A Delsarte–Yudin test of a regular simplex with 21 vertices with all antipodes as a ground state of 1/r⁴ on S¹⁹

N = 42 classical particles lie on the unit sphere in ℝ²⁰, and r is the chord between two. The energy E sums 1/r⁴ over all 861 pairs, and E₀ is its minimum. The candidate is the vectors in ℝ²¹ with 1 entry 20 and 20 entries −1, normalized, in the hyperplane of zero sum, together with their negatives.

Bounds are rounded outwards (lower ones down, upper ones up). Unlike other decimals, differences from a bound (also as percentages) use its printed value, and shares of the slack are rounded so that they add up.

Each has squared length 420. Moving j of the positive entries, in C(1, j) C(20, j) ways, lowers the dot product by 441j, so the inner product of the unit vectors is 1 − (21/20)j. The negatives repeat each count with the opposite sign.

With t = x·y = 1 − r²/2, a pair has f(t) = 1/(2 − 2t)². The zonal polynomials of S¹⁹ are P₁ = t, P₂ = (20t² − 1)/19, P₃ = (22t³ − 3t)/19, P₄ = (176t⁴ − 44t² + 1)/133, … Decimals are calculated from unrounded values, and then rounded.
t | partners n | f | P₂ | P₃ | P₄
−1 | 1 | 1/16 | 1 | −1 | 1
−1/20 | 20 | 100/441 | −1/20 | 31/4000 | 67/10000
1/20 | 20 | 100/361 | −1/20 | −31/4000 | 67/10000
So E/N = ½ Σ n f = 5.06891. The candidate's structure factors S_k = 1 + Σ n P_k are S₁ = 0, S₂ = 0, S₃ = 0, S₄ = 567/250, so it's a 3-design. Any configuration's S_k are sums of squares, and for h = Σ c_k P_k,
2E/N = 42c₀ − h(1) + Σ n (f − h) + Σ_(k≥1) c_k S_k.
A bound needs h ≤ f and c₁, c₂, … ≥ 0.

Interpolating f at its own −1, −1/20, −1/20, 1/20, 1/20 gives Newton coefficients 1/16, 305/1764, 2525/9261, 0.412626, 0.566583, and h = 0.291531 + 0.637382 P₁ + 0.850341 P₂ + 0.870146 P₃ + 0.428156 P₄. It proves E₀/N ≥ 4.5833, and misses the candidate by (c₄S₄)/2 ≈ 0.486.

In an ideal 3-design, the 41 partners would have Σt = −1, Σt² = 11/10, Σt³ = −1. Gauss quadrature puts them at the roots of 210t² + 190t − 1, that is at −0.91, 0.0052, with weights 1.33, 39.67. Let h touch f nearby. The divided differences of f at −6/7, −6/7, 0, 0 are
order 0: 49/676, 49/676, 1/4, 1/4
order 1: 343/4394, 35/169, 1/2
order 2: 1323/8788, 231/676
order 3: 490/2197
Newton's products expand as
t + 6/7 = 6/7 + P₁
(t + 6/7)² = 769/980 + (12/7) P₁ + (19/20) P₂
(t + 6/7)²t = 3/35 + (939/1078) P₁ + (57/35) P₂ + (19/22) P₃
So h = 48623/175760 + (25637/48334) P₁ + (88977/175760) P₂ + (4655/24167) P₃. The slack f − h = (49/8788)(t + 6/7)²t²(53 − 40t)/(1 − t)² is nonnegative on [−1, 1). Hence E₀/N ≥ (42c₀ − h(1))/2 = (42 × 48623/175760 − 509/338)/2, and
5.0565 ≤ E₀/N ≤ 5.0690.

These bounds differ by 0.0125, which is 1.2% of the 1.08 saved over random positions. Of the slack, 10.7% comes from t = −1, 36.7% from t = −1/20 and 52.6% from t = 1/20. The best of 100 numerical descents has the candidate's energy, to 0.01% of the gap, so its optimality is left open here.

Lower degrees give 4.88 (degree 1, contacts at −0.024) and 5.046 (degree 2, contacts at −1, 0.003).